Eleven spin-½ electrons on Haldane's sphere at 2l = 11 with softened Coulomb repulsion, total spin 3/2

N = 11 spin-½ electrons share the 12 orbitals of one Landau level on a sphere, a finite shell with l = 11/2. That is one flux quantum above the value 2l = N − 1 of the ferromagnetic ν = 1 state. With n_m the number of pairs of angular momentum 2l − m (spin triplets for odd m, singlets otherwise), and Haldane's pseudopotentials V_m as coefficients,
H = 0.2921 n₀ + 0.2635 n₁ + 0.2428 n₂ + 0.2274 n₃ + 0.2157 n₄ + 0.2067 n₅ + 0.1998 n₆ + 0.1945 n₇ + 0.1905 n₈ + 0.1877 n₉ + 0.1858 n₁₀ + 0.1849 n₁₁.
These are the rounded values for 1/√(r² + 9) (in units of e²/εℓ) in the n = 0 Landau level, with r the chord in magnetic lengths ℓ and radius √(11/2). There is no neutralizing background. Bound the lowest energy E with total spin S = 3/2.

Bounds are rounded outwards (lower ones down, upper ones up), and the certificate's constant down. Gaps come from the printed numbers, and the shares of the excess are rounded to sum to 100%.

The 12 numbers n_m ≥ 0 sum to 55, of which S(S + 1)/2 + 3N(N − 2)/8 = 39 are triplets. Spread evenly over the pair states they give 12.6670, the mean energy of all 283,140 states with S = S_z = 3/2. The best S = 3/2 vector in 17,939 occupation states (3 s) gives E ≤ 12.4370. Gaps to the upper bound are given as shares of the 0.2300 gained below that mean.

Minimizing ⟨H⟩ over mean n_m, under conditions that every state obeys, bounds E from below. The rank-k density multipole has the square G_k = 11 + 2 Σ R_k(m) n_m ≥ 0, where the 6j symbol in R_k(m) = 12(−1)^m{11/2 11/2 11−m; 11/2 11/2 k} makes it a polynomial in x = (11 − m)(12 − m)/71.5 − 1: R₁ = x, R₂ = (429 x² + 6 x − 143)/280. The spin density gives G′_k = 33 + 2 (Σ_triplet − 3 Σ_singlet) R_k n_m ≥ 0.
With G₁ alone, the minimum 12.2061 has n₃ ≈ 33.51, n₄ = 16 and n₅ ≈ 5.49, where R₁ ≈ 0.007, −0.217, −0.413 and G₁ = 0.
With G₁ and G₂ alone, the minimum 12.4003 has n₁ ≈ 4.77, n₂ = 16, n₃ ≈ 21.86 and n₁₁ ≈ 12.36, where R₂ ≈ −0.055, −0.403, −0.510, 1.000 and G₁ = G₂ = 0.
With G₁, …, G₃ alone, the minimum 12.4285 has n₁ ≈ 11.01, n₂ = 16, n₃ ≈ 4.06, n₅ ≈ 5.33 and n₇ ≈ 18.60, where R₃ ≈ −0.429, −0.393, −0.049, 0.455, 0.176 and G₁ = G₂ = G₃ = 0.
With G₁, …, G₄ alone, the minimum 12.4291 has n₁ ≈ 12.55, n₂ ≈ 14.06, n₅ ≈ 18.70, n₇ ≈ 4.23, n₈ ≈ 1.94 and n₁₁ ≈ 3.52, where R₄ ≈ −0.478, 0.055, −0.087, −0.432, −0.176, 1.000 and G₁ = G₂ = G₃ = G₄ = 0.
Each row gives the bound, and the multipole that its minimum violates most (relative to its constant term), both from unrounded n_m.
conditions | E ≥ | gap | worst multipole | time
G_k, k ≤ 1 | 12.2061 | 100% | G₂ = −40 | <1 ms
G_k, k ≤ 2 | 12.4003 | 16% | G₃ = −33 | 1 ms
G_k, k ≤ 3 | 12.4285 | 3.7% | G₄ = −12 | 2 ms
G_k, k ≤ 4 | 12.4291 | 3.4% | G₉ = −12 | 2 ms
G_k, k ≤ 5 | 12.4292 | 3.4% | G₉ = −12 | 2 ms
G_k, k ≤ 6 | 12.4292 | 3.4% | G₉ = −12 | 3 ms
G_k, k ≤ 8 | 12.4292 | 3.4% | G₉ = −12 | 3 ms
G_k, k ≤ 10 | 12.4293 | 3.3% | G′₅ = −10 | 4 ms
all G_k, G′_k | 12.4293 | 3.3% | all ≥ 0 | 7 ms
Onsager's choice, subtracting the potential's own multipole expansion, gives 12.4270 (gap 4.3%).

A rounded certificate for the full linear program subtracts
0.02948 G₁ + 0.00619 G₂ + 0.001 G₃ + 0.00007 G₄ + 0.00003 G₉ + 0.00001 G₁₀ + 0.00001 G′₆ + 0.00003 (triplets − 39)
from H, leaving the constant −0.403740 and pair energies ≥ 0.233320. So E ≥ 55·0.233320 − 0.403740 ≥ 12.4288. The best trial state's excess of 0.0082 over that sits, by unrounded values, in G₁ (39%), G₂ (32%), G₃ (13%) and G₉ (3%), with the other 13% in smaller terms. The unrounded certificate, which isn't printed, proves the stronger 12.4293.

For cubic O, O†O + OO† has no three-body part, so it constrains the n_m too. Its positivity for O = a†a†a† (T1: 28 blocks up to 4×4, 40 ms) gives 12.4304 (gap 2.9%). Adding O = a†a†a (T2: 33 blocks up to 12×12, 0.1 s) gives 12.4330 (gap 1.7%). In all, 12.4330 ≤ E ≤ 12.4370, with the lower bound from the run with T2, whose own certificate isn't printed.

The mean n_m for m ≤ 9 at each optimum, and the structure factor from all the unrounded n_m (uncertified):
m | x | spread evenly | linear program | + T1, T2 | best trial
0 | 0.85 | 4.72 | 0 | 0.07 | 0.05
1 | 0.54 | 12.41 | 13.02 | 15.55 | 15.75
2 | 0.26 | 3.90 | 11.91 | 3.19 | 3.21
3 | 0.01 | 10.05 | 2.83 | 10.59 | 10.33
4 | −0.22 | 3.08 | 0.66 | 4.39 | 4.35
5 | −0.41 | 7.68 | 15.14 | 6.60 | 6.58
6 | −0.58 | 2.26 | 0.94 | 4.01 | 4.08
7 | −0.72 | 5.32 | 5.93 | 3.81 | 3.96
8 | −0.83 | 1.44 | 0 | 2.95 | 2.96
9 | −0.92 | 2.95 | 1.19 | 2.02 | 2.00
G_k/11 for k = 1, …, 11, linear program: 0, 0, 0, 0, 0.16, 2.22, 1.34, 0.76, 0, 0, 0.84.
+ T1, T2: 0.00, 0.03, 0.09, 0.24, 0.25, 0.36, 0.46, 0.59, 0.72, 0.88, 1.01.
Best trial: 0.01, 0.04, 0.10, 0.17, 0.26, 0.36, 0.48, 0.60, 0.74, 0.87, 1.01.

The same conditions, spin by spin:
S | E ≥ | E ≤
1/2 | 12.4333 | 12.4346
3/2 | 12.4330 | 12.4370
5/2 | 12.4325 | 12.4405
7/2 | 12.4320 | 12.4436
9/2 | 12.4318 | 12.4484
11/2 | 12.4327 | 12.4670
No spin is excluded for the ground state. A Zeeman term −B S_z forces S = 11/2 when B > 0.0352.